A sum of squares for three coupled anharmonic coordinates

(a) A particle in three dimensions has H = −∇² + V with V = x⁴/2 + 4x²y² + x²z² + 2y⁴ + y²z² + z⁴/4 + 2y² (ħ²/2m = 1). E₀ is its lowest energy. Enclose E₀ between a sum of squares and a Gaussian.
(b) As in (a), with V = x⁴/2 + 4x²y² + x²z² + 2y⁴ + y²z² + z⁴ + 2y².
(c) As in (a), with V = x⁴/2 + 4x²y² + x²z² + 2y⁴ + y²z² + 9z⁴ + 2y².

Bounds are rounded outwards (lower ones down, upper ones up). Gaps and percentages come from the rounded numbers as printed.

(a) For any real vector field W, H = ΣAᵢ†Aᵢ + U with Aᵢ = ∂ᵢ + Wᵢ and U = V + div W − |W|². So E₀ ≥ min U.

W = (x, y, z) has div W = 3 and |W|² = x² + y² + z², so
  U = x⁴/2 + 4x²y² + x²z² + 2y⁴ + y²z² + z⁴/4 − x² + y² − z² + 3
    = (1/2)(x² + y²/2 + z²/2 − 1)² + (15/8)(y² − z²/15 + 2/15)² + (7/60)(z² − 2)² + 7x²y²/2 + x²z²/2 + y²z² + y² + 2
and E₀ ≥ 2.

W = (11x/10, 21y/10, 9z/10) has div W = 41/10 and |W|² = 121x²/100 + 441y²/100 + 81z²/100, so
  U = x⁴/2 + 4x²y² + x²z² + 2y⁴ + y²z² + z⁴/4 − 121x²/100 − 241y²/100 − 81z²/100 + 41/10
    = (1/2)(x² + 3y²/2 + z²/2 − 121/100)² + (7/8)(y² + z²/7 − 17/50)² + (3/28)(z² − 14/25)² + 5x²y²/2 + x²z²/2 + 8083/2500
and E₀ ≥ 8083/2500 > 3.23.

Upper bound. Let ψ² be Gaussian with variances (α, β, δ) and mean 0, so that its kinetic energy is 1/(4α) + 1/(4β) + 1/(4δ). Here ⟨V⟩ = 3α²/2 + 4αβ + αδ + 6β² + βδ + 3δ²/4 + 2β. With α = 3/8, β = 3/16 and δ = 1/2, E₀ ≤ (2/3 + 4/3 + 1/2) + (27/128 + 9/32 + 3/16 + 27/128 + 3/32 + 3/16 + 3/8) = 259/64 < 4.05.

So 3.23 ≤ E₀ ≤ 4.05, a gap of 21% of the zero-point energy. Numerically (uncertified) E₀ ≈ 3.983. On the same scale the lower bounds 2.00 and 3.23 miss it by 50% and 19%, and the upper by 1.7%.

(b) W = (x, y, z) has div W = 3 and |W|² = x² + y² + z², so
  U = x⁴/2 + 4x²y² + x²z² + 2y⁴ + y²z² + z⁴ − x² + y² − z² + 3
    = (1/2)(x² + z² − 1)² + 2(y² − z²/4)² + 3z⁴/8 + 4x²y² + 2y²z² + y² + 5/2
and E₀ ≥ 5/2 = 2.5.

W = (9x/8, 2y, 5z/4) has div W = 35/8 and |W|² = 81x²/64 + 4y² + 25z²/16, so
  U = x⁴/2 + 4x²y² + x²z² + 2y⁴ + y²z² + z⁴ − 81x²/64 − 2y² − 25z²/16 + 35/8
    = (1/2)(x² + 7y²/4 + z² − 81/64)² + (15/32)(y² − 4z²/5 + 11/48)² + (1/5)(z² − 5/16)² + 9x²y²/4 + 2711/768
and E₀ ≥ 2711/768 > 3.529.

Upper bound. Here ⟨V⟩ = 3α²/2 + 4αβ + αδ + 6β² + βδ + 3δ² + 2β. With α = 3/10, β = 1/5 and δ = 3/10, E₀ ≤ (5/6 + 5/4 + 5/6) + (27/200 + 6/25 + 9/100 + 6/25 + 3/50 + 27/100 + 2/5) = 2611/600 < 4.352.

So 3.529 ≤ E₀ ≤ 4.352, a gap of 19% of the zero-point energy. Numerically (uncertified) E₀ ≈ 4.2873. On the same scale the lower bounds 2.500 and 3.529 miss it by 42% and 18%, and the upper by 1.5%.

(c) W = (x, y, z) has div W = 3 and |W|² = x² + y² + z², so
  U = x⁴/2 + 4x²y² + x²z² + 2y⁴ + y²z² + 9z⁴ − x² + y² − z² + 3
    = (1/2)(x² + y² + z² − 1)² + (3/2)(y² − z²)² + 7z⁴ + 3x²y² + 3y²z² + 2y² + 5/2
and E₀ ≥ 5/2 = 2.5.

W = (x, 2y, 2z) has div W = 5 and |W|² = x² + 4y² + 4z², so
  U = x⁴/2 + 4x²y² + x²z² + 2y⁴ + y²z² + 9z⁴ − x² − 2y² − 4z² + 5
    = (1/2)(x² + y² + z² − 1)² + (3/2)(y² − 1/3)² + (17/2)(z² − 3/17)² + 3x²y² + 415/102
and E₀ ≥ 415/102 > 4.06.

Upper bound. Here ⟨V⟩ = 3α²/2 + 4αβ + αδ + 6β² + βδ + 27δ² + 2β. With α = 2/5, β = 1/5 and δ = 3/20, E₀ ≤ (5/8 + 5/4 + 5/3) + (6/25 + 8/25 + 3/50 + 6/25 + 3/100 + 243/400 + 2/5) = 6527/1200 < 5.44.

So 4.06 ≤ E₀ ≤ 5.44, a gap of 26% of the zero-point energy. Numerically (uncertified) E₀ ≈ 5.339. On the same scale the lower bounds 2.50 and 4.06 miss it by 53% and 24%, and the upper by 1.9%.